Weighted clusters for the spin-1/2 XXZ model in a field on a planar tiling (3³.6; 3.6³), J = (1, 1, 1), Δ = 2, h = 3

Spins 1/2 sit on an infinite planar tiling with the polygons (3³.6; 3.6³) around its vertices. Its 2D cell has twelve sites (A1 to A6, B1 to B6), and A3(−1,0) is A3 shifted by (−1,0) cells. Each cell's 24 bonds form three symmetry classes:
class 1, J₁ = 1: A1–B1, A1–B2, A2–B2, A2–B6, A3–B3, A3–B4, A4–B1, A4–B6, A5–B4, A5–B5, A6–B3, A6–B5 (making hexagons)
class 2, J₂ = 1: A1–A3(−1,0), A1–A5(−1,1), A2–A3, A2–A6(−1,1), A4–A5, A4–A6(−1,0) (making hexagons)
class 3, J₃ = 1: B1–B2, B1–B6, B2–B6, B3–B4, B3–B5, B4–B5 (making triangles)
H = Σ J (SˣᵢSˣⱼ + SʸᵢSʸⱼ + Δ SᶻᵢSᶻⱼ) − h Σ Sᶻᵢ counts each bond once, with Δ = 2, h = 3 and ħ = 1. Bound the ground-state energy per site, e.

Bounds are rounded outwards (lower ones down, upper ones up), and a tiny safety margin can shift even round values. Gaps and percentages come from the printed numbers.

Let t₁, t₂, t₃ be the means of ⟨SˣSˣ + SʸSʸ⟩ over each class, z₁, z₂, z₃ those of ⟨SᶻSᶻ⟩ over each class and m(A), m(B) those of ⟨Sᶻ⟩ over each letter's sites. Then e = t₁ + 0.5 t₂ + 0.5 t₃ + 2z₁ + z₂ + z₃ − 1.5 m(A) − 1.5 m(B). Let each bond take the field 0.75 |J| from an A site and 0.75 |J| from a B site. One bond splits by its total Sᶻ, with levels −1, 0, −0.25, 1.25. Term by term, e ≥ −2 × 1 = −2.0000.

Any state bounds e from above. These repeat a unit along the given cell vectors, perhaps with commuting or disjoint gates on top, so that interval arithmetic can evaluate them on the infinite lattice.
optimized unit | repeated by | e ≤
twelve unentangled spins | (1,0) (0,1) | −0.8333
twelve spins with 24 commuting gates exp(−iθSᶻSᶻ), one a bond, in local axes | (1,0) (0,1) | −0.9494
two 12-site clusters | (1,0) (1,−2) | −0.9570
two 12-site clusters joined by four 3-site gates | (1,0) (1,−2) | −0.9766

For Anderson's cluster bound, spread one cell's total couplings, 12 for t₁, 6 for t₂, 6 for t₃, 24 for z₁, 12 for z₂, 12 for z₃, −18 for m(A) and −18 for m(B), over the matching terms in a cluster, to make an operator W. Averaged over its symmetry copies, ⟨W⟩ = 12e in the ground state, so e ≥ λ/12 for its lowest eigenvalue λ. The weights can be tuned, and other terms added with weights that cancel over equivalent places, since neither changes that average. These are six of 50 clusters tried with tuned weights, each the best trade-off of bound and simplicity in its size range, except V, picked as a weaker contrast:
I, A1 with its four neighbours and one further site: A1, B1, B2, B6, A3(−1,0), A5(−1,1)
II, A1 with its four neighbours and three further sites: A1, B1, B2, B6, A3(−1,0), A5(−1,1), A2, A4
III, B1 with its four neighbours and five further sites: B1, B2, B6, A2, A1, A4, A3(−1,0), A6(−1,0), A5, A5(−1,1)
IV, a class-3 triangle with its three neighbours and six further sites: B1, B2, B6, A1, A2, A4, A3, A5, A3(−1,0), A6(−1,0), A5(−1,1), A6(−1,1)
V, a hexagon with four of its eight neighbours and two further sites: A1, B1, A4, A6(−1,0), B3(−1,0), A3(−1,0), B2, B6, B4(−1,0), B5(−1,0), A2, A5(−1,0)
VI, a hexagon with its eight neighbours: A1, B1, A4, A6(−1,0), B3(−1,0), A3(−1,0), B2, B6, B4(−1,0), B5(−1,0), A5, A2(−1,0), A2(0,−1), A5(−1,1)

The table has certified lower bounds on e, with the number of free weights in brackets. The gap is from a row's best bound to the best trial state's energy, relative to that energy's magnitude, 0.9766.
cluster | sites | bonds by class | equal weights | tuned weights | added pair terms | added three-site terms | gap | seconds
I | 6 | 2+2+3 | −1.6610 | −1.0975 (4) | none free | −1.0841 (5) | 11% | 0.2
II | 8 | 6+2+3 | −1.3435 | −1.0493 (9) | −1.0484 (13) | −1.0393 (39) | 6.4% | 0.8
III | 10 | 6+4+3 | −1.4674 | −1.0392 (12) | −1.0376 (28) | −1.0315 (128) | 5.6% | 6
IV | 12 | 6+6+3 | −1.5920 | −1.0331 (1) | −1.0314 (3) | −1.0302 (7) | 5.5% | 2
V | 12 | 12+2+6 | −1.2153 | −1.0857 (8) | −1.0831 (12) | −1.0805 (38) | 11% | 4
VI | 14 | 8+6+6 | −1.3049 | −1.0275 (8) | −1.0254 (14) | not run | 5.0% | 10
On VI, tuned weights close 84% of the gap from −1.3049 and added pair terms 0.64%. The 10 sites of III beat the 12 of V by 0.049.

Number the sites of IV from 1 to 12. Each row's terms share its weight evenly.
for | terms | equal weight | mean in a ground state of that W | tuned weight
t₁ | 1–4, 1–6, 2–4, 2–5, 3–5, 3–6 | 12 | −0.127 | 12
t₂ | 4–9, 4–11, 5–7, 5–12, 6–8, 6–10 | 6 | −0.092 | 6
t₃ | 1–2, 1–3, 2–3 | 6 | 0.012 | 6
z₁ | 1–4, 1–6, 2–4, 2–5, 3–5, 3–6 | 24 | −0.224 | 24
z₂ | 4–9, 4–11, 5–7, 5–12, 6–8, 6–10 | 12 | −0.228 | 12
z₃ | 1–2, 1–3, 2–3 | 12 | 0.215 | 12
m(A) | 4, 5, 6 | −6 | −0.447 | −14.18
m(A) | 7, 8, 9, 10, 11, 12 | −12 | 0.491 | −3.82
m(B) | 1, 2, 3 | −18 | 0.465 | −18
Equal weights let m(A) be −0.447 on site 4 but 0.491 on the equivalent site 7. Tuning gives these two terms the weights −4.7 and −0.64, and both means become 0.078 in a mixture of the tuned W's lowest states. For total Sᶻ = 1, 2, 3, 4, 5, W's lowest levels are −12.2863, −12.1831, −12.3979, −11.6023, −9.4870, and no other sector goes below the least of them. With these rounded weights, interval Cholesky factorization proves W ≥ −12.3980, so e ≥ −1.0332. The table's −1.0331 comes from a separate certificate, with the weights tuned to seven decimals.

That optimum still tells apart operators that the lattice makes equivalent. Added terms equalize the set below, the best of up to four tried, using one of the two further free weights.
added terms | mean beforehand | weight
Sᶻ₄Sᶻ₅, Sᶻ₄Sᶻ₆, Sᶻ₅Sᶻ₆ | 0.019 | −1.04
Sᶻ₇Sᶻ₈, Sᶻ₉Sᶻ₁₀, Sᶻ₁₁Sᶻ₁₂ | 0.042 | 1.04
The nine earlier weights are now 12, 6, 6, 24, 12, 12, −14, −4, −18. With this rounding, W ≥ −12.3797, so e ≥ −1.0317, a gain of 0.0015. The table's −1.0314 comes from a separate certificate, with all three free weights tuned to seven decimals.

The best lower bound is the table's entry for VI with added pair terms, whose certificate isn't printed. So −1.0254 ≤ e ≤ −0.9766, which is 0.1433 to 0.1921 below the unentangled state's −0.8333. Diagonalizing 12 sites with periods (1,0) (0,1) gives an uncertified −0.9863.
uncertified mean | optimum of cluster VI | best trial state | difference × coefficient in e
t₁ | −0.1366 | −0.1260 | 0.0106
t₂ | −0.1478 | −0.1029 | 0.0225
t₃ | −0.0669 | −0.0504 | 0.0083
z₁ | −0.0806 | −0.0714 | 0.0184
z₂ | −0.1469 | −0.1273 | 0.0196
z₃ | −0.0078 | −0.0040 | 0.0038
m(A) | 0.0848 | 0.1046 | −0.0297
m(B) | 0.2255 | 0.2287 | −0.0048
The last column adds up to 0.0487, which differs from cluster VI's gap of 0.0488 owing to rounding.

Retuning cluster IV, without added terms, at other values of h gives these bounds, beside some of its uncertified means:
h | e ≥ | m(A) | m(B)
0 | −0.7147 | 0.00 | 0.00
1 | −0.7734 | 0.02 | 0.19
2 | −0.8904 | 0.03 | 0.22
4 | −1.2480 | 0.20 | 0.35
5 | −1.5488 | 0.22 | 0.44
7 | −2.5001 | 0.50 | 0.50
Used as a trial state at another h, the original ground state has energy e + (−0.5 m(A) − 0.5 m(B))(h − 3), which can't be below that row's bound. Since e ≤ −0.9766, h = 4 gives 0.5 m(A) + 0.5 m(B) ≤ (−1.2480 + 0.9766)/(−1) ≤ 0.272 and h = 1 gives 0.5 m(A) + 0.5 m(B) ≥ (−0.7734 + 0.9766)/2 ≥ 0.101.